The transverse-field Ising model on a tetrahedron inside an eight-membered ring, at Γ = 1

With Pauli matrices on 12 sites, H = C − Γ Σ Xᵢ and C = Σ J ZᵢZⱼ over 26 bonds:
J = 2 on 5–6, 5–12, 6–7, 7–8, 8–9, 9–10, 10–11, 11–12
J = 1 on 1–3, 1–5, 2–4, 2–7, 3–9, 4–11
J = −1 on 1–2, 1–4, 1–6, 1–12, 2–3, 2–6, 2–8, 3–4, 3–8, 3–10, 4–10, 4–12
Bound the lowest energy E₀.

Bounds are rounded outwards (lower ones down, upper ones up), and the values g(b) are rounded down before they are summed. Errors come from the printed bounds.

C is least, −30, in 2 configurations, such as {5,7,9,11} down, which frustrates 1–3, 2–4. So −30 − 12×1 = −42 ≤ E₀ ≤ −30. Give each site half of its bonds' energy, of size at most ½Σ|J|. Xᵢ anticommutes with that, so E₀ ≥ −4×√(1² + 2.5²) − 8×√(1² + 3²) ≥ −36.069. That ignores frustration. Sharing out only 0.65C, and bounding the rest by C's minimum, E₀ ≥ −0.35×30 − 4×√(1² + 1.625²) − 8×√(1² + 1.95²) ≥ −35.664.

No off-diagonal element is positive, so E₀ ≥ min Hψ/ψ over configurations, for any ψ > 0 (Barta). Take ψ = r^(C/2) with r = 0.7. If flipping site i raises C by 2bᵢ, then Hψ/ψ = Σ g(bᵢ) with g(b) = −b/2 − 0.7ᵇ, which is at least −3.118 at b = 6, −2.669 at 5, −2.241 at 4, −1.843 at 3, −1.49 at 2, −1.2 at 1, −1 at 0, −0.929 at −1, −1.041 at −2, −1.416 at −3, −2.165 at −4, −3.45 at −5, −5.5 at −6. The worst configuration at 8 of the 23 values of C:
C | configurations | down spins of the worst | Hψ/ψ
−30 | 2 | {5,7,9,11} | 4g(6) + 4g(5) + 4g(4) ≥ −32.112
−22 | 8 | {1,5,7,9,11} | 3g(6) + 3g(5) + 2g(4) + g(3) + 2g(2) + g(−4) ≥ −28.831
−20 | 8 | {5,7,9} | 2g(6) + 3g(5) + 3g(4) + 3g(2) + g(−5) ≥ −28.886
−10 | 120 | {1,3,5,7,9,11} | 2g(5) + 4g(4) + 2g(3) + 2g(0) + 2g(−6) ≥ −30.988
−2 | 504 | {1,3,6,8,10} | g(5) + 3g(4) + g(3) + g(1) + g(0) + g(−1) + g(−2) + 2g(−4) + g(−6) ≥ −25.235
6 | 364 | {1,2,3,4,6} | g(6) + 2g(2) + 2g(1) + 2g(0) + 2g(−3) + 3g(−6) ≥ −29.83
18 | 10 | {1,2,3,4} | 4g(0) + 4g(−3) + 4g(−6) ≥ −31.664
22 | 4 | {1,3} | 2g(−2) + 2g(−3) + 6g(−4) + 2g(−5) ≥ −24.804
The other 15 values of C give at least −30.054, so Barta's bound is E₀ ≥ −32.112.

The eigenvector certifies −31.23754 ≤ E₀ ≤ −31.23753. It has mean X ≈ 0.21, and weight ≈ 0.88 on the 2 minima of C. Optimized Barta and Rayleigh bounds, with sizes counted after symmetry, and errors from that upper end relative to the 1.23753 that it gains below −30:
  log ψ ∝ C (1 parameter): −32.086 (69%) and −30.820 (34%)
  a weight per bond (5 parameters, 0.1 s): −31.456 (18%) and −30.974 (21%)
  + ZᵢZⱼ at distance 2 (10 parameters): −31.316 (6.3%) and −31.190 (3.8%)
  + all ZᵢZⱼ (13 parameters): −31.296 (4.7%) and −31.207 (2.5%)
  + any function of each bᵢ (21 parameters, 0.2 s): −31.2452 (0.62%) and −31.2321 (0.44%)
Minimizing ⟨H⟩ subject only to ⟨O†O⟩ ≥ 0 needs no enumeration. It gives −31.442 (17%; 42 moments) with O spanned by 1 and single Paulis, −31.442 (17%; 110 moments) with bond ZZ too and −31.2407 (0.26%; 817 moments, 2 s) with all bond strings.

The two simple lower bounds at other fields, each retuned, with wC shared out among the sites and the rest bounded by C's minimum:
Γ | w | anticommutation ≥ | r | Barta ≥ | E₀ ≤
0.25 | 0.15 | −31.43 | 0.55 | −30.17 | −30.07
3 | 1 | −49.57 | 0.8481 | −45.94 | −41.88
10 | 1 | −124.76 | 0.9501 | −123.02 | −121.32